An expectation value from energy bounds for a three-term power-law potential in three dimensions

(a) A particle in three dimensions has H = −∇² + V with V = 4r² + r + 10/r² (ħ²/2m = 1). E₀ is its lowest energy with angular momentum ℓ = 1. Enclose ⟨r⟩₀, the average in the eigenstate of energy E₀.
(b) As in (a), with V = 4r² + r + 14/r² and ℓ = 2.
(c) As in (a), with V = 4r² + r + 18/r² and ℓ = 3.

Bounds are rounded outwards (lower ones down, upper ones up). Gaps and percentages come from the rounded numbers as printed.

(a) Writing ψ = rYf(r), with Y a spherical harmonic, makes f a radial function in 5 dimensions, with ∇²f = f″ + 4f′/r and weight r⁴.

If H + λO ≥ e, then E₀ + λ⟨O⟩₀ ≥ e. With an upper bound on E₀, each sign of λ bounds ⟨O⟩₀ from one side. Here O = r. The state f = r² e^(−a²r²/2) has ⟨rⁿ⁺²⟩/⟨rⁿ⟩ = (n + 9)/(2a²) and ⟨r⟩ = 128/(35√π·a), and kinetic energy 23a²/14. So ⟨H⟩ = 23a²/14 + 18/a² + 128/(35√π·a) + 20a²/7, which has a minimum near a = 1.44, and a = 23/16 gives E₀ ≤ 12167/3584 + 4608/529 + 2048/(805√π) + 2645/448 < 19.445. That decimal is used below.

For real W(r), integrating ‖f′ + Wf‖² by parts gives H = A†A + U, with A = d/dr + W and U = V + div W − W², where div W = W′ + 4W/r (it is enough to treat f that vanish near r = 0). As A†A ≥ 0, H ≥ inf U, and a number lies under U if the difference can be written with no negative term.

With λ = 2, V becomes 4r² + 3r + 10/r². For W = 2r + 1/3 − 2/r,
  div W = 10 + 4/(3r) − 6/r² and W² = 4r² + 4r/3 − 71/9 − 4/(3r) + 4/r²
  U = 5r/3 + 161/9 + 8/(3r)
  r(U − 221/10) = 5r²/3 − 379r/90 + 8/3 = (5/3)(r − 379/300)² + 359/54000 ≥ 0
so H + 2O ≥ 221/10 = 22.1. Hence ⟨O⟩₀ ≥ (221/10 − 19.445)/2 = 531/400 > 1.327.

With λ = −1, V becomes 4r² + 10/r². For W = 2r − 2/r,
  div W = 10 − 6/r² and W² = 4r² − 8 + 4/r²
  U = 18
so H − O ≥ 18. Hence ⟨O⟩₀ ≤ (18 − 19.445)/(−1) = 289/200 = 1.445.

So 1.327 ≤ ⟨r⟩₀ ≤ 1.445, a gap of 34% of the observable's standard deviation (0.343). Numerically (uncertified) ⟨r⟩₀ ≈ 1.4300. On the same scale the lower bound misses it by 30%, and the upper by 4.4%.

(b) Writing ψ = r²Yf(r), with Y a spherical harmonic, makes f a radial function in 7 dimensions, with ∇²f = f″ + 6f′/r and weight r⁶.

The state f = r² e^(−a²r²/2) has ⟨rⁿ⁺²⟩/⟨rⁿ⟩ = (n + 11)/(2a²) and ⟨r⟩ = 256/(63√π·a), and kinetic energy 43a²/18. So ⟨H⟩ = 43a²/18 + 22/a² + 256/(63√π·a) + 28a²/9, which has a minimum near a = 1.44, and a = 36/25 gives E₀ ≤ 3096/625 + 6875/648 + 1600/(567√π) + 4032/625 < 23.607. That decimal is used below.

For real W(r), integrating ‖f′ + Wf‖² by parts gives H = A†A + U, with A = d/dr + W and U = V + div W − W², where div W = W′ + 6W/r (it is enough to treat f that vanish near r = 0).

With λ = 1, V becomes 4r² + 2r + 14/r². For W = 2r + 1/4 − 2/r,
  div W = 14 + 3/(2r) − 10/r² and W² = 4r² + r − 127/16 − 1/r + 4/r²
  U = r + 351/16 + 5/(2r)
  r(U − 7629/304) = r² − 60r/19 + 5/2 = (r − 30/19)² + 5/722 ≥ 0
so H + O ≥ 7629/304 > 25.095. Hence ⟨O⟩₀ ≥ (7629/304 − 23.607) = 56559/38000 > 1.488.

With λ = −1, V becomes 4r² + 14/r². For W = 2r − 2/r,
  div W = 14 − 10/r² and W² = 4r² − 8 + 4/r²
  U = 22
so H − O ≥ 22. Hence ⟨O⟩₀ ≤ (22 − 23.607)/(−1) = 1607/1000 = 1.607.

So 1.488 ≤ ⟨r⟩₀ ≤ 1.607, a gap of 35% of the observable's standard deviation (0.344). Numerically (uncertified) ⟨r⟩₀ ≈ 1.5918. On the same scale the lower bound misses it by 30%, and the upper by 4.4%.

(c) Writing ψ = r³Yf(r), with Y a spherical harmonic, makes f a radial function in 9 dimensions, with ∇²f = f″ + 8f′/r and weight r⁸.

The state f = r² e^(−a²r²/2) has ⟨rⁿ⁺²⟩/⟨rⁿ⟩ = (n + 13)/(2a²) and ⟨r⟩ = 1024/(231√π·a), and kinetic energy 71a²/22. So ⟨H⟩ = 71a²/22 + 26/a² + 1024/(231√π·a) + 36a²/11, which has a minimum near a = 1.44, and a = 23/16 gives E₀ ≤ 37559/5632 + 6656/529 + 16384/(5313√π) + 4761/704 < 27.754. That decimal is used below.

For real W(r), integrating ‖f′ + Wf‖² by parts gives H = A†A + U, with A = d/dr + W and U = V + div W − W², where div W = W′ + 8W/r (it is enough to treat f that vanish near r = 0).

With λ = 2, V becomes 4r² + 3r + 18/r². For W = 2r + 1/3 − 2/r,
  div W = 18 + 8/(3r) − 14/r² and W² = 4r² + 4r/3 − 71/9 − 4/(3r) + 4/r²
  U = 5r/3 + 233/9 + 4/r
  r(U − 8663/279) = 5r²/3 − 160r/31 + 4 = (5/3)(r − 48/31)² + 4/961 ≥ 0
so H + 2O ≥ 8663/279 > 31.050. Hence ⟨O⟩₀ ≥ (8663/279 − 27.754)/2 > 1.648.

With λ = −2, V becomes 4r² − r + 18/r². For W = 29r/15 − 2/r,
  div W = 87/5 − 14/r² and W² = 841r²/225 − 116/15 + 4/r²
  U = 59r²/225 − r + 377/15
  U − 967/40 = 59r²/225 − r + 23/24 = (6/23)(r − 23/12)² + 7r²/5175 ≥ 0
so H − 2O ≥ 967/40 = 24.175. Hence ⟨O⟩₀ ≤ (967/40 − 27.754)/(−2) = 3579/2000 < 1.790.

So 1.648 ≤ ⟨r⟩₀ ≤ 1.790, a gap of 41% of the observable's standard deviation (0.345). Numerically (uncertified) ⟨r⟩₀ ≈ 1.7389. On the same scale the lower bound misses it by 26%, and the upper by 15%.